Exactly solvable pieces for the spin-1 Heisenberg model on a partly bond-decorated lonsdaleite lattice, J = (1, 1)

Spins 1 sit on the infinite lonsdaleite lattice with an extra site on each bond of one kind. Its 3D cell has six sites (A1 to A4, B1, B2), and A2(−1,0,0) is A2 shifted by (−1,0,0) cells. Each cell's ten bonds form two symmetry classes:
class 1, J₁ = 1: A1–A2, A1–A2(−1,0,0), A1–A2(0,1,0), A3–A4, A3–A4(−1,0,0), A3–A4(0,1,0) (original bonds, making sheets)
class 2, J₂ = 1: A1–B2, A2–B1, A3–B2, A4–B1(0,0,1) (making three-site paths)
H = Σ J Sᵢ·Sⱼ counts each bond once, with ħ = 1. Bound the ground-state energy per site, e.

Decimal bounds are rounded outwards (lower ones down, upper ones up). Gaps and percentages come from the printed numbers.

Let cₖ be the mean of ⟨S·S⟩ over class k. The classes have 1 and 2/3 bonds per site, so e = c₁ + (2/3)c₂. An operator inequality on a small piece, averaged over its symmetry copies, constrains c₁ and c₂ in any state. Minimizing e under such constraints gives a lower bound. A piece's sites are numbered as listed, and a sum of spins shares its letter with its quantum number.

Single bonds allow −2 ≤ c₁, c₂ ≤ 1, so e ≥ −10/3, with the optimum c = (−2, −2).

Stars.
(a) On the two-arm star {B1, A2, A4(0,0,−1)}, K = S₂+S₃ and T = S₁+K give S₁·K = (1/2)T(T+1) − (1/2)K(K+1) − 1, with minimum −3 at (K, T) = (2, 1) (next −2 at (1, 0), then −1 at (1, 1) and (2, 2)). Its two bonds of class 2 give 2c₂ ≥ −3, which the last optimum's −4 violates.
(b) On the four-arm star {A1, A2, B2, A2(−1,0,0), A2(0,1,0)}, K = S₂+S₃+S₄+S₅ and T = S₁+K give S₁·K = (1/2)T(T+1) − (1/2)K(K+1) − 1, with minimum −5 at (K, T) = (4, 3) (next −4 at (3, 2), then −3 at (2, 1)). Its bonds 1–2, 1–4, 1–5 (class 1) and 1–3 (class 2) give 3c₁ + c₂ ≥ −5, which the last optimum's −8 violates.
By (a) and (b), e = (1/6)(2c₂) + (1/3)(3c₁ + c₂) ≥ −1/2 − 5/3 = −13/6, now at c = (−7/6, −3/2).

Trial states give upper bounds.
Put A2, A4 and B2 down and A1, A3 and B1 up in every cell. Then 6 of 6 and 4 of 4 bonds are antiparallel, so c = (−1, −1) and e ≤ −5/3 < −1.6666.
On each antiparallel bond, with i up and j down, now apply exp(−2iθ SˣᵢSʸⱼ), and write s = sin θ, u = cos θ. These gates commute, and a partner of spin S shortens a site's mean spin by u^(2S). Summing 2S over a site's partners gives m = 8 (A1, A2, A3, A4) and 4 (B1, B2). With g = uᵐ⁻¹, a gated bond's ⟨S·S⟩ is multiplied by gᵢgⱼ + s(gᵢ + gⱼ):
  c₁ = −u¹⁴ − 2su⁷
  c₂ = −u¹⁰ − su³ − su⁷
At s = 0.15, c ≈ (−1.1298, −1.1759) and e ≤ −1.9137.

Each row keeps the pieces above it, except in the last column. Gaps run from the exact fractions above to the −1.9137 of the gated state, relative to its magnitude.
pieces added | inequalities kept for these pieces (the strongest for each left side) | e ≥ | gap | e ≥ from these and single bonds
single bonds | 4 | −3.3334 | 74% | −3.3334
stars | 5 | −2.1667 | 13% | −2.1667
Of the inequalities kept in all rows together, three aren't printed above, as no bound in the table needs them.

So −2.1667 ≤ e ≤ −1.9137. The gated state leaves slack 0.6482 in (a) and 0.4347 in (b). Multiplied by 1/6 and 1/3, that is 43% and 57% of the gap of 0.2530. With e ≤ −1.9137, the inequalities above force −1.420 ≤ c₁ ≤ −0.913; −1.500 ≤ c₂ ≤ −0.741.

Varying J₂ alone also uses:
  3c₁ ≥ −4, from equal weights on the three-arm star {A1, A2, A2(−1,0,0), A2(0,1,0)}
The bound is then a broken line:
J₂ | optimal c | e ≥
0 to 1/2 | (−4/3, −1) | −4/3 − (2/3)J₂
1/2 to 2 | (−7/6, −3/2) | −7/6 − J₂